Whole electrons as constraints: fluorodiacetylene (C₄HF) as the C1–C2 bond stretches, (8e, 8o)

The model geometry is linear, with these bond lengths in Å: C1–C2 1.20; C2–C3 1.36; C3–C4 1.20; C4–F 1.28; C1–H 1.05. From there C1–C2 is set to r = 1.2, 2.4, 3 and 3.8 Å, the pieces moving rigidly. At each point H is the Coulomb Hamiltonian of 8 electrons in the 8 active orbitals of a ¹A₁ CASSCF/6-31G solution, with 13 inner orbitals (9 a₁, 2 b₁, 2 b₂) kept full. This finite model is defined by its integrals in double precision, and its lower bounds say nothing about the continuum.

The active orbitals are rotated to diagonalize their Löwdin population on one side of the bond, A (C1 and H), assigned to A if that exceeds ½, and made natural within each side. At 3.8 Å, A has orbitals 1, 2 and 3 of these (C2v labels):
1 (b₁): C1 2pπ
2 (b₂): C1 2pπ
3 (a₁): σ on C1; C1 2p 54%, C1 2s 42%
4 (a₁): σ(C2–C3); C3 2p 33%, C2 2s 31%, C3 2s 18%
5 (a₁): σ on C2; C2 2p 50%, C2 2s 48%
6 (b₁): C2 2pπ
7 (b₂): C2 2pπ
8 (a₁): σ*(C2–C3); C2 2p 32%, C3 2s 29%, C2 2s 19%

E(r) is H's lowest singlet eigenvalue, in millihartree (mEh) from −251.357 hartree, and the stretching energy is E(3.8 Å) − E(1.2 Å). Do the density-matrix lower bounds share out fractions of an electron, and what does it buy to forbid that?

Energy bounds are rounded outwards (lower ones down, upper ones up). The gaps and percentages that follow come from the printed numbers.

⟨H⟩ is linear in the one- and two-electron density matrices (the moments), so its minimum under conditions that every state obeys is a lower bound, here certified in interval arithmetic. The minimizing moments are called the optimum. With annihilators a, occupations n = a†a and their total N, ⟨B†B⟩ ≥ 0 for any linear combination B of monomials aa (D), a†a† (Q) or a†a (G). For aaa (T1) or a†aa (T2), the three-electron terms cancel in ⟨B†B + BB†⟩ ≥ 0. The moments are spin-invariant, and obey the sum rules ⟨X(N − 8)⟩ = ⟨XS_z⟩ = 0 for X = 1 or a†a.

A count K, meaning a sum of occupations with integer coefficients, has integer eigenvalues, so ⟨(K − j)(K − j − 1)⟩ ≥ 0 for every whole j. This cut is linear in the moments. It says that if ⟨K⟩ has the fractional part f, then K's variance is at least f(1 − f), where G only asks for 0.

Full CI gives a numerically exact trial state Ψ, and a stretching energy of 366.569 mEh. Each lower bound below is followed by its gap to the trial energy, as a share of that. N_A counts the active electrons on A, and is listed by its mean and variance (rounded and uncertified). A ! marks a variance that no state could have.
r | E ≤ | N_A in Ψ | E ≥ by DQG | its N_A | E ≥ by DQG+T1+T2 | its N_A
1.2 Å | 0.224 | 3.014, 0.849 | −12.34 (3.4%) | 3.016, 0.814 | −0.572 (0.22%) | 3.014, 0.841
2.4 Å | 341.90 | 2.989, 0.124 | 322.32 (5.3%) | 2.987, 0.117 | 339.84 (0.56%) | 2.989, 0.121
3 Å | 363.912 | 2.998, 0.018 | 349.47 (3.9%) | 2.990, 0.015 | 362.792 (0.31%) | 2.997, 0.018
3.8 Å | 366.793 | 3.000, 0.001 | 352.41 (3.9%) | 2.988, 0.002 ! | 366.479 (0.086%) | 2.999, 0.002
So at 3.8 Å, DQG shares the charge between the sides as no state or mixture of states could.

At 3.8 Å, Ψ has the leading weights |11121110⟩ 0.991, |11101112⟩ 0.0035, |11111111⟩ 0.0031, |11102111⟩ 0.00066 (digits are occupations), and the mean occupations 1.00, 1.00, 1.00, 1.99, 1.00, 1.00, 1.00, 0.01. The DQG optimum has 0.78, 0.78, 1.42, 1.98, 1.44, 0.79, 0.79, 0.02. A search over coefficients 0 and ±1 now adds, at first one at a time, cuts that are violated by over 0.001 (n with no arrow counts both spins). Each line describes the optimum under the cuts above it, only the first few are shown, and a sum marked ≈ was taken before rounding. From DQG, each line's cut is the best of up to six tried, except an opening one for N_A.

From DQG, where E ≥ 352.41:
K = N_A = n₁ + n₂ + n₃ has the mean 2.9885 and the variance 0.0017, below 0.9885×0.0115 = 0.0114 (in Ψ, 2.9998 and 0.0011). Imposing ⟨(K − 2)(K − 3)⟩ ≥ 0 gives E ≥ 352.49, with 0.6% of the gap closed.
K = n₅ + n₆ − n₂ has the mean 1.442 and the variance 0.066, below 0.442×0.558 = 0.247 (in Ψ, 1.000 and 0.002). Imposing ⟨(K − 1)(K − 2)⟩ ≥ 0 gains next to nothing.
K = n₅ + n₇ − n₁ − n₄↑ has the mean 0.452 and the variance 0.154, below 0.452×0.548 = 0.248 (in Ψ, 0.006 and 0.009). Imposing ⟨K(K − 1)⟩ ≥ 0 gains next to nothing.
K = n₅↑ + n₆ + n₈↑ − n₈↓ has the mean 1.501 and the variance 0.230, below 0.501×0.499 = 0.250 (in Ψ, 1.500 and 0.255). Imposing ⟨(K − 1)(K − 2)⟩ ≥ 0 gives E ≥ 352.91, with 3.5% of the gap closed so far.
K = n₁ + n₂ + n₃↑ + n₄↑ − n₄↓ has the mean 2.277 and the variance 0.175, below 0.277×0.723 = 0.200 (in Ψ, 2.500 and 0.252). Imposing ⟨(K − 2)(K − 3)⟩ ≥ 0 gives E ≥ 353.14, with 5.1% of the gap closed so far.

From DQG+T1+T2, where E ≥ 366.479:
K = n₃ + n₅ has the mean 2.126 and the variance 0.027, below 0.126×0.874 = 0.110 (in Ψ, 2.000 and 0.001). Imposing ⟨(K − 2)(K − 3)⟩ ≥ 0 gives E ≥ 366.608, with 41% of the gap closed.
K = n₁ + n₆ has the mean 1.971 and the variance 0.016, below 0.971×0.029 = 0.028 (in Ψ, 2.000 and 0.000). Imposing ⟨(K − 1)(K − 2)⟩ ≥ 0 gains next to nothing.

At 2.4 Å, the orbitals are 1 [C1 2pπ, b₁], 2 [C1 2pπ, b₂], 3 [σ on C1, a₁], 4 [σ(C2–C3), a₁], 5 [σ on C2, a₁], 6 [C2 2pπ, b₁], 7 [C2 2pπ, b₂] and 8 [σ*(C2–C3), a₁], with the first 3 on A. Ψ has the leading weights |11121110⟩ 0.854, |11022110⟩ 0.054, |11220110⟩ 0.043, |12121100⟩ 0.0059, and the mean occupations 1.00, 1.00, 0.99, 1.99, 1.02, 1.00, 1.00, 0.01. The DQG optimum has 0.98, 0.98, 1.03, 1.98, 1.07, 0.97, 0.97, 0.02.

From DQG, where E ≥ 322.32:
K = n₃ + n₄↑ + n₅ + n₈ has the mean 1.028 + 0.990 + 1.075 + 0.020 ≈ 3.112 and, from its terms' variances and covariances, the variance 0.186 + 0.010 + 0.186 + 0.037 + 2(−0.001 − 0.168 − 0.004 + 0.004 − 0.018 − 0.007) ≈ 0.033, below 0.112×0.888 = 0.099 (in Ψ, 3.017 and 0.028). Imposing ⟨(K − 3)(K − 4)⟩ ≥ 0 gives E ≥ 322.67, with 1.8% of the gap closed.
K = n₁ + n₄↑ + n₆ has the mean 2.933 and the variance 0.033, below 0.933×0.067 = 0.063 (in Ψ, 2.988 and 0.017). Imposing ⟨(K − 2)(K − 3)⟩ ≥ 0 gains next to nothing.
K = n₂ + n₇ has the mean 1.944 and the variance 0.010, below 0.944×0.056 = 0.053 (in Ψ, 1.995 and 0.011). Imposing ⟨(K − 1)(K − 2)⟩ ≥ 0 gives E ≥ 322.74, with 2.1% of the gap closed so far.
K = n₅↑ + n₈↑ − n₈↓ has the mean 0.5393 and the variance 0.2437, below 0.5393×0.4607 = 0.2485 (in Ψ, 0.5089 and 0.2554). Imposing ⟨K(K − 1)⟩ ≥ 0 gives E ≥ 322.87, with 2.8% of the gap closed so far.

The lower bounds after up to 79 such cuts each (at most 12 a round), with the share of each gap that the cut for N_A alone closes, and that all of them close (– if the search found none violated by over 0.001 at the start, or there was no gap):
r | DQG and cuts | N_A alone | all cuts | DQG+T1+T2 and cuts | N_A alone | all cuts
1.2 Å | −12.30 (3.4%) | – | 0.3% | −0.572 (0.22%) | – | –
2.4 Å | 322.88 (5.2%) | – | 2.9% | 339.84 (0.56%) | – | –
3 Å | 350.59 (3.6%) | – | 7.8% | 363.021 (0.24%) | – | 20%
3.8 Å | 354.83 (3.3%) | 0.6% (E ≥ 352.49) | 17% | 366.635 (0.043%) | – | 50%

At 3.8 Å, DQG with cuts (7.2 s, the whole search included) is still looser than DQG+T1+T2 without (2.2 s). In this orbital space the stretching energy is at least 352.41 − 0.224 = 352.186 mEh by DQG, and at least 366.635 − 0.224 = 366.411 by DQG+T1+T2 and cuts.